Rydberg blockade on a cage of 12 corner-sharing triangles, at detuning Δ = 6

Among 18 atoms, the blockaded pairs are the path 1–2–…–18, 1–3, 1–15, 1–16, 2–6, 2–7, 3–5, 4–12, 4–17, 5–10, 6–10, 7–9, 8–14, 8–15, 9–11, 11–13, 12–17, 13–18, 14–18, 16–18. No such pair may be doubly excited. In units of half the Rabi frequency, H = −Σ σˣᵢ − Δk on the allowed configurations, where k counts excited atoms and Δ = 6. Bound the lowest energy E₀.

Bounds, including those on Hψ/ψ, ⟨k⟩ and the cliques' levels, are rounded outwards (lower ones down, upper ones up) unless marked ≈. Widths come from the printed bounds.

Keeping the blockade only inside the cliques {1,15,16}, {2,6,7}, {3,5}, {4,12,17}, {8}, {9,10,11}, {13,14,18} enlarges the space, which can only lower the energy. Each clique is then a superatom whose drive grows as √size, with lowest level −(6 + √(36 + 4×3))/2 > −6.465, −(6 + √(36 + 4×2))/2 > −6.317 and −(6 + √(36 + 4×1))/2 > −6.163, so E₀ ≥ −5×6.465 − 6.317 − 6.163 = −44.805.

Off-diagonal elements are ≤ 0, so E₀ ≥ min Hψ/ψ for any ψ > 0 (Barta). The N(k) configurations with k excitations leave at most F(k) atoms free to be excited. Take ψ = 2.1ᵏ. Then Hψ/ψ (last column) is lowest for an excited set that leaves the most free:
k | N | such a set | its free atoms | F | −k/2.1 − 6k − 2.1F ≥
0 | 1 | {} | {1…18} | 18 | −37.8
1 | 18 | {1} | {4…14,17,18} | 13 | −33.78
2 | 117 | {2,5} | {8,9,11…18} | 10 | −33.96
3 | 336 | {2,5,9} | {12…18} | 7 | −34.13
4 | 418 | {2,5,9,12} | {14,15,16,18} | 4 | −34.31
5 | 184 | {1,4,6,8,11} | {18} | 1 | −34.49
6 | 12 | {1,4,6,8,11,18} | {} | 0 | −38.86
So this ψ gives E₀ ≥ −38.86. From above, ψ = 14ᵏ weights the rows by N×196ᵏ, mostly k = 5 (7.2%) and k = 6 (92.7%). The unrounded weights give ⟨k⟩ ≥ 5.9258, so E₀ ≤ −(6 + 2/14)⟨k⟩ ≤ −36.40.

Now let ψ be any function of k. Barta gives E₀ ≥ −37.12 if every ratio r(k) = ψ(k+1)/ψ(k) has F(k)r(k) ≤ 37.12 − 6k − k/r(k−1). Rounding each down:
  r(0) = 37.12/18 → 2.062
  r(1) = (37.12 − 6 − 1/2.062)/13 → 2.356
  r(2) = (37.12 − 12 − 2/2.356)/10 → 2.427
  r(3) = (37.12 − 18 − 3/2.427)/7 → 2.554
  r(4) = (37.12 − 24 − 4/2.554)/4 → 2.888
  r(5) = (37.12 − 30 − 5/2.888)/1 → 5.388
and finally 37.12 − 36 − 6/5.388 ≈ 0.0064 ≥ 0. This is a tridiagonal eigenproblem with squared off-diagonals (k+1)F(k) = 18, 26, 30, 28, 20, 6. Rayleigh's upper bound replaces F(k) by its mean (k+1)N(k+1)/N(k), giving 18, 2²×117/18 ≈ 26.0, 3²×336/117 ≈ 25.8, 4²×418/336 ≈ 19.9, 5²×184/418 ≈ 11.0, 6²×12/184 ≈ 2.35.

Barta's and Rayleigh's bounds, each optimized separately, with parameters counted after symmetry and widths relative to the 0.9985 that driving provably gains below −36:
  ψ(k), from the two tridiagonal eigenvalues (6 parameters): [−37.1147, −36.4304], 69%
  a factor per excited atom (4 parameters): [−38.7847, −36.9749], 181%
  × a function of k (9 parameters): [−37.1147, −36.9749], 14%
  × a factor per free atom (13 parameters): [−37.0207, −36.9972], 2.4%
  × second-neighbour pair factors (20 parameters): [−37.0195, −36.9977], 2.2%
  eigenvector (all 1086 configurations): [−36.9986, −36.9985]

With 20 parameters, the ψ found by minimizing ⟨H⟩ has min Hψ/ψ ≈ −90.33, while Barta's best ψ has ⟨H⟩ ≈ −36.44.

Eigenvectors also give E₀ ≥ −35.5419 at Δ = 5.75 and −38.4588 at 6.25. By concavity in Δ, the ground state's ⟨k⟩ lies between 4(36.9985 − 35.5419) = 5.8264 and 4(38.4588 − 36.9985) = 5.8412. So a measurement finds one of the 12 maximum independent sets with probability ≥ ⟨k⟩ − 5 ≥ 0.8264 (numerically 0.85).